Bounds on the magnetization of the Kondo–Heisenberg model on a chain with four-rings and three sites per cell at n = 1

Spin-½ electrons move on an infinite one-dimensional lattice with sites A, B and C in each cell. Each site i also has a localized spin ½, labelled i′. Each cell's bonds, with the far end's cell offset in brackets, are of three types:
  α: A–B, A–B(1)
  β: A–C
  γ: A–C(1), C–A(1)
Coordination numbers are 5 for A, 2 for B, and 3 for C.

  H = Σ_bonds [−t T_ij + J′ S_i′·S_j′] + Σ_sites J_K S_i·S_i′,

with T_ij = Σ_σ (c†_iσ c_jσ + h.c.) and S_i the spin at i. Here t = 1, J′ = 2 and J_K = 3. There is n = 1 electron per site. Let m be twice the total Sᶻ per site, and e(m) the lowest energy per site at that m. How large can m be in a ground state, with and without a field term −b m?

Bounds are rounded outwards (lower ones down, upper ones up), the lines' intercepts down, trial values Φ up and the exact e(2) in the safe direction; a tiny safety margin can shift even round values. Percentages come from the printed numbers, and the percentage of saturation is rounded up.

Lower bounds come from Anderson's argument. In a symmetry-averaged state equivalent terms have equal means, so one cell of H − 2bSᶻ has the same mean as any cluster operator h with the same total coefficient for each type of term. That mean is at least the lowest level of h over all particle numbers, or the sum of these if several clusters share h. The coefficients are optimized on the sites A0 C0 A1 (I) and A0 A1 B1 (II), and then on A0 C0 A1 B1 C1, in 2 s a point. Sites are named by position, so B1 is site B of cell 1. Upper bounds are from matrix-product states of bond dimension up to 56. The gap between the two is given relative to the energy 0.887 that the lowest trial state gains over uncorrelated sites, filled at random so as to minimize just the on-site terms. These have energy −2.250.

At m = 1/3, with sites numbered from 1 as listed, the coefficients on three sites, at b = 1.19, round to
  h on I = −T_12 − 2 T_23 − 0.11 S_1·S_1′ + 2.14 S_3·S_3′ + 3 S_2·S_2′ + 2 S_1′·S_2′ + 4 S_2′·S_3′ + 0.12 Sᶻ_1 − 1.55 Sᶻ_3 − 0.34 Sᶻ_1′ − 0.93 Sᶻ_3′ − 2.38 Sᶻ_2 − 2.38 Sᶻ_2′.
  h on II = −2(T_13 + T_23)/2 + 0.97(S_1·S_1′ + S_2·S_2′)/2 + 3 S_3·S_3′ + 4(S_1′·S_3′ + S_2′·S_3′)/2 − 0.95(Sᶻ_1 + Sᶻ_2)/2 − 1.11(Sᶻ_1′ + Sᶻ_2′)/2 − 2.38 Sᶻ_3 − 2.38 Sᶻ_3′.
With 0, 1, 2, … electrons the lowest levels are about −3.38, −6.68, −8.31, −8.408, −8.31, −6.68, −3.38 on I; −2.25, −4.64, −5.48, −5.672, −5.48, −4.64, −2.25 on II. The proved minima give e ≥ [−8.4084 − 5.6718 + 1.19]/3 ≥ −4.297.

At m = 5/3, the coefficients on three sites, at b = 4.94, round to
  h on I = −T_12 − 2 T_23 + 0.01 S_1·S_1′ + 2.35 S_3·S_3′ + 3 S_2·S_2′ + 2 S_1′·S_2′ + 4 S_2′·S_3′ − 1.21 Sᶻ_1 − 5.97 Sᶻ_3 − 1.66 Sᶻ_1′ − 5.04 Sᶻ_3′ − 9.88 Sᶻ_2 − 9.88 Sᶻ_2′.
  h on II = −2(T_13 + T_23)/2 + 0.64(S_1·S_1′ + S_2·S_2′)/2 + 3 S_3·S_3′ + 4(S_1′·S_3′ + S_2′·S_3′)/2 − 2.7(Sᶻ_1 + Sᶻ_2)/2 − 3.18(Sᶻ_1′ + Sᶻ_2′)/2 − 9.88 Sᶻ_3 − 9.88 Sᶻ_3′.
The levels are about −6.79, −12.42, −13.82, −13.980, −13.82, −12.42, −6.79 on I; −5.53, −10.21, −10.80, −10.910, −10.80, −10.21, −5.53 on II. The proved minima give e ≥ [−13.9801 − 10.9101 + 4.94 × 5]/3 ≥ −0.064.

The table's other lower bounds, including all those on 5 sites, come from separate certificates that are not shown. Unless stated otherwise, what follows uses the better lower bound in each row. Full polarization is m = 2. Each certificate holds at every m, as a line of slope b below e(m).
m | lower bound, 3 sites | lower bound, 5 sites | upper bound | gap | the better bound's line
0 | −4.485 | −3.775 | −3.137 | 72% | −3.775
1/3 | −4.297 | −3.509 | −2.928 | 66% | −3.782 + 0.818m
2/3 | −3.727 | −3.104 | −2.547 | 63% | −4.054 + 1.424m
1 | −2.806 | −2.463 | −2.013 | 51% | −5.365 + 2.902m
4/3 | −1.538 | −1.432 | −1.165 | 30% | −6.906 + 4.105m
5/3 | −0.064 | −0.048 | 0.068 | 13% | −8.203 + 4.893m
The fully polarized state is a single product state, with e(2) = 19/12 exactly.

Without a field, no line may lie above a trial energy at the ground state's m. Here the state with m = 0 reaches −3.137, so m ≤ (−3.137 + 4.054)/1.424 ≤ 0.65. That is 33% of saturation at most. By convexity and spin reversal e(0) is the minimum, so full polarization costs at least 1.583 + 3.137 = 4.72 and at most 1.584 + 3.775 = 5.359 per site. To beat the state with m = 5/3, saturation needs b ≥ (1.583 − 0.068)/(1/3) ≥ 4.545.

In a field, m minimizes e − bm. A line a + sm and a trial value Φ of e − bm then require a + (s − b)m ≤ Φ.
  At b = 1 the state with m = 1/3 reaches −3.261, so m ≤ (−3.261 + 5.365)/(2.902 − 1) ≤ 1.11.
  At b = 2 the state with m = 1 reaches −4.013, so m ≥ (−4.013 + 3.782)/(0.818 − 2) ≥ 0.19 and m ≤ (−4.013 + 6.906)/(4.105 − 2) ≤ 1.38.
  At b = 3 the state with m = 4/3 reaches −5.165, so m ≥ (−5.165 + 4.054)/(1.424 − 3) ≥ 0.70 and m ≤ (−5.165 + 6.906)/(4.105 − 3) ≤ 1.58.
  At b = 4 the state with m = 5/3 reaches −6.598, so m ≥ (−6.598 + 5.365)/(2.902 − 4) ≥ 1.12 and m ≤ (−6.598 + 8.203)/(4.893 − 4) ≤ 1.80.

Convexity also brackets the field that holds a given m between chords (lower limits under 0.01 are left out):
  m = 1/3: b ≤ (−2.013 + 3.509)/(2/3) ≤ 2.25
  m = 2/3: b ≥ (−3.104 + 3.137)/(2/3) ≥ 0.04 and b ≤ (−1.165 + 3.104)/(2/3) ≤ 2.91
  m = 1: b ≥ (−2.463 + 2.928)/(2/3) ≥ 0.69 and b ≤ (0.068 + 2.463)/(2/3) ≤ 3.80
  m = 4/3: b ≥ (−1.432 + 2.013)/(1/3) ≥ 1.74 and b ≤ (0.068 + 1.432)/(1/3) ≤ 4.50
  m = 5/3: b ≥ (−0.048 + 1.165)/(1/3) ≥ 3.35 and b ≤ (1.584 + 0.048)/(1/3) ≤ 4.90